Bounds from concavity in the Kondo lattice model on the dimerized chain at n = 1

Spin-½ electrons move on an infinite one-dimensional lattice with sites A and B in each cell. Each site i also has a localized spin ½, labelled i′. Each cell's bonds, with the far end's cell offset in brackets, are of two types:
  α (strong): A–B, with t = 1
  β (weak): B–A(1), with t = 0.5
Each site has two bonds.

  H = −Σ_bonds t T_ij + Σ_sites J_K S_i·S_i′,

with T_ij = Σ_σ (c†_iσ c_jσ + h.c.) and S_i the spin at i. Here J_K = 1. There is n = 1 electron per site, and e is the ground-state energy per site. What do energy bounds at other values of J_K prove about w = ⟨∂H/∂J_K⟩ per site, in any ground state at J_K = 1?

Bounds on e and w are rounded outwards (lower ones down, upper ones up). Gaps come from the printed numbers.

Here w = ⟨S_i·S_i′⟩, averaged over equivalent terms. The ground state at J_K = 1 is a trial state at any other J_K, so e(J_K) ≤ e(1) + (J_K − 1)w. A lower bound at a larger J_K therefore limits w from below, and one at a smaller J_K from above.

Lower bounds come from Anderson's argument. In a symmetry-averaged state equivalent terms have equal means, so one cell of H has the same mean as any cluster operator h with the same total coefficient for each type of term. That mean is at least the lowest level of h over all particle numbers. All sites are equivalent. The coefficients are optimized on the sites A0 B0 A1, and then on A0 B0 A1 B1 A2, there with T_ij and S_i·S_j allowed on further pairs, in 6 s a point. Sites are named by position, so B1 is site B of cell 1. Upper bounds are from matrix-product states of bond dimension up to 56. The gap between the two is given relative to the energy that the upper bound gains over uncorrelated sites, filled at random so as to minimize just the on-site terms.

At J_K = 1, with sites numbered from 1 as listed, the coefficients on three sites round to
  h = −T_12 − 0.5 T_23 + 0.1 S_1·S_1′ + 1.9 S_2·S_2′.
With 0, 1, 2, … electrons the lowest levels are about 0.00, −2.04, −2.495, −2.498, −2.495, −2.04, 0.00. The proved minimum gives e ≥ −2.4984/2 = −1.2492.

At J_K = 2, the coefficients on three sites round to
  h = −T_12 − 0.5 T_23 + 0.18 S_1·S_1′ + 3.82 S_2·S_2′.
The levels are about 0.00, −3.25, −3.465, −3.468, −3.465, −3.25, 0.00. The proved minimum gives e ≥ −3.4681/2 ≥ −1.7341.

The table's other lower bounds, including all those on 5 sites, come from separate certificates that are not shown. Unless stated otherwise, what follows uses the better lower bound in each row.
J_K | lower bound, 3 sites | lower bound, 5 sites | upper bound | uncorrelated sites | gap
0 | −1.1181 | −1.0774 | – | – | –
0.25 | −1.1240 | −1.0833 | – | – | –
0.5 | −1.1446 | −1.1044 | −1.0922 | −0.3750 | 1.7%
0.75 | −1.1851 | −1.1468 | – | – | –
1 | −1.2492 | −1.2162 | −1.2099 | −0.7500 | 1.4%
1.5 | −1.4530 | −1.4358 | – | – | –
2 | −1.7341 | −1.7265 | −1.7252 | −1.5000 | 0.58%
3 | −2.3972 | −2.3953 | – | – | –
4 | −3.1077 | −3.1071 | – | – | –

The chords from J_K = 1 are:
  to 0: w ≤ (−1.2099 + 1.0774) ≤ −0.132
  to 0.25: w ≤ (−1.2099 + 1.0833)/0.75 ≤ −0.168
  to 0.5: w ≤ (−1.2099 + 1.1044)/0.5 ≤ −0.211
  to 0.75: w ≤ (−1.2099 + 1.1468)/0.25 ≤ −0.252
  to 1.5: w ≥ (−1.4358 + 1.2099)/0.5 ≥ −0.452
  to 2: w ≥ (−1.7265 + 1.2099) ≥ −0.517
  to 3: w ≥ (−2.3953 + 1.2099)/2 ≥ −0.593
  to 4: w ≥ (−3.1071 + 1.2099)/3 ≥ −0.633
So −0.452 ≤ w ≤ −0.252, from J_K = 1.5 and 0.75. The trial state has −0.348 (uncertified). With three sites the range is −0.487 to −0.130.

At J_K = 0.5 the best chords go to 0.75 and 0.25: w ≥ (−1.1468 + 1.0922)/0.25 ≥ −0.219 and w ≤ (−1.0922 + 1.0833)/0.25 ≤ −0.035, against −0.131 in the trial state.
At J_K = 2 the best chords go to 3 and 1.5: w ≥ (−2.3953 + 1.7252) ≥ −0.671 and w ≤ (−1.7252 + 1.4358)/0.5 ≤ −0.578, against −0.626 in the trial state.
Thus w falls by at least 0.359 from J_K = 0.5 to 2. Concavity also fills in the table: e(1.25) is at least the average of −1.2162 and −1.4358, so at least −1.3260, and at most −1.2099 + 0.25 × (−0.252) ≤ −1.2729.